A correlation in the spin-1 Ising antiferromagnet in a field on the kagome lattice

The infinite kagome lattice has sites A, B and C in each cell (x,y). The bonds are A–B, A–B(−1,0), A–C, A–C(0,−1), B–C, B–C(1,−1) and their translates, where a bare letter means cell 0. Each site has a spin σ = +1, 0 or −1. The Boltzmann weight has a factor (3/5)^(σᵢσⱼ) for each bond and 2^σᵢ for each site. Bound ⟨σᵢσⱼ⟩ on sites B and C, averaged over the lattice's symmetries, in any periodic Gibbs state.

Bounds are rounded outwards (lower ones down, upper ones up), and the gaps between them come from the printed numbers.

Averaging over lattice symmetries keeps a state Gibbs. In a Gibbs state any finite set of free sites has Boltzmann probabilities given its boundary (the Dobrushin–Lanford–Ruelle equations), but the boundary's distribution is unknown. So any quantity's average lies between its least and greatest conditional mean, and terms that average to zero by symmetry may be added to it first. The tables give these conditional means, with one boundary state for each distinct row of means, and in each ⟨X⟩ is the wanted average.

Let site 0 = A be free, with the boundary 1 = B, 2 = B(−1,0), 3 = C, 4 = C(0,−1). Take X = (σ₀σ₁ + σ₀σ₂ + σ₀σ₃ + σ₀σ₄)/4, Y = (σ₁σ₃ + σ₂σ₄)/2, V = σ₀ and W = (σ₁ + σ₂ + σ₃ + σ₄)/4. By symmetry ⟨X⟩ = ⟨Y⟩ and ⟨V⟩ = ⟨W⟩.
boundary | odds +:0:− | X | Y | V | W | X − (13/44)(X − Y) + (2/45)(V − W) | X + (1/18)(V − W)
++++ | 26244:101250:390625 | −0.703 | 1 | −0.703 | 1 | −0.276 | −0.798
+++0 | 2916:6750:15625 | −0.3769 | 1/2 | −0.5025 | 3/4 | −0.173 | −0.446
+++− | 324:450:625 | −0.1076 | 0 | −0.2152 | 1/2 | −0.108 | −0.147
++0− | 36:30:25 | 11/364 | −1/2 | 11/91 | 1/4 | −0.132 | 0.023
++−− | 4:2:1 | 0 | −1 | 3/7 | 0 | −0.27641 | 1/42
+0+0 | 324:450:625 | −0.1076 | 1/2 | −0.2152 | 1/2 | 0.040 | −0.147
+0+− | 36:30:25 | 11/364 | 1/2 | 11/91 | 1/4 | 0.163 | 0.023
+000 | 36:30:25 | 11/364 | 0 | 11/91 | 1/4 | 0.016 | 0.023
+00− | 4:2:1 | 0 | 0 | 3/7 | 0 | 0.019 | 1/42
+0−0 | 4:2:1 | 0 | −1/2 | 3/7 | 0 | −0.129 | 1/42
+0−− | 100:30:9 | −91/556 | −1/2 | 91/139 | −1/4 | −0.223 | −0.113
+−+− | 4:2:1 | 0 | 1 | 3/7 | 0 | 0.315 | 1/42
+−0− | 100:30:9 | −91/556 | 1/2 | 91/139 | −1/4 | 0.073 | −0.113
+−−− | 2500:450:81 | −0.399 | 0 | 0.798 | −1/2 | −0.223 | −0.327
000− | 100:30:9 | −91/556 | 0 | 91/139 | −1/4 | −0.075 | −0.113
0−0− | 2500:450:81 | −0.399 | 1/2 | 0.798 | −1/2 | −0.076 | −0.327
0−−− | 62500:6750:729 | −0.662 | 1/2 | 0.883 | −3/4 | −0.246 | −0.571
−−−− | 1562500:101250:6561 | −0.9315 | 1 | 0.9315 | −1 | −0.275 | −0.824
X − (13/44)(X − Y) + (2/45)(V − W) is least at ++−−, so ⟨X⟩ ≥ −0.2765. X + (1/18)(V − W) is greatest at ++−−, +00− and two other rows, so ⟨X⟩ ≤ 1/42.

Using every such identity gives a linear program for the boundary states' probabilities. Each row below adds one set of free sites, which replaces any that it contains. Gaps are relative to |⟨σᵢσⱼ⟩|, which is 0.131 at the last row's midpoint.
region added | unknowns | ⟨σᵢσⱼ⟩ ≥ | ⟨σᵢσⱼ⟩ ≤ | gap | time
each single site | 27 | −0.208 | 0.008 | 165% | <0.01 s
B(−1,0), A | 135 | −0.161 | −0.070 | 69% | 0.02 s
C(0,−1), B(−1,0), A | 138 | −0.152 | −0.070 | 63% | 0.03 s
A, B, A(1,0) | 516 | −0.150 | −0.103 | 36% | 0.3 s
B(0,−1), C(0,−1), A(1,−1), A | 1,650 | −0.142 | −0.120 | 17% | 26 s
B(0,−1), C(0,−1), A(1,−1), A, B | 1,650 | −0.142 | −0.120 | 17% | 13 s
B(0,−1), C(0,−1), A(1,−1), C(1,−1), A, B | 608 | −0.142 | −0.120 | 17% | 2 s

In row 3, the range is [−0.228, 0.286] from one region and its own symmetries alone, [−0.196, −0.009] with identities between single sites and [−0.153, −0.070] with those between pairs. With the weight (3/5)^(σᵢσⱼ) changed to w^(σᵢσⱼ), row 3 gives [−0.303, −0.154] at w = 1/4, [−0.257, −0.123] at w = 2/5, [−0.044, −0.008] at w = 3/4 and [0.024, 0.040] at w = 5/6.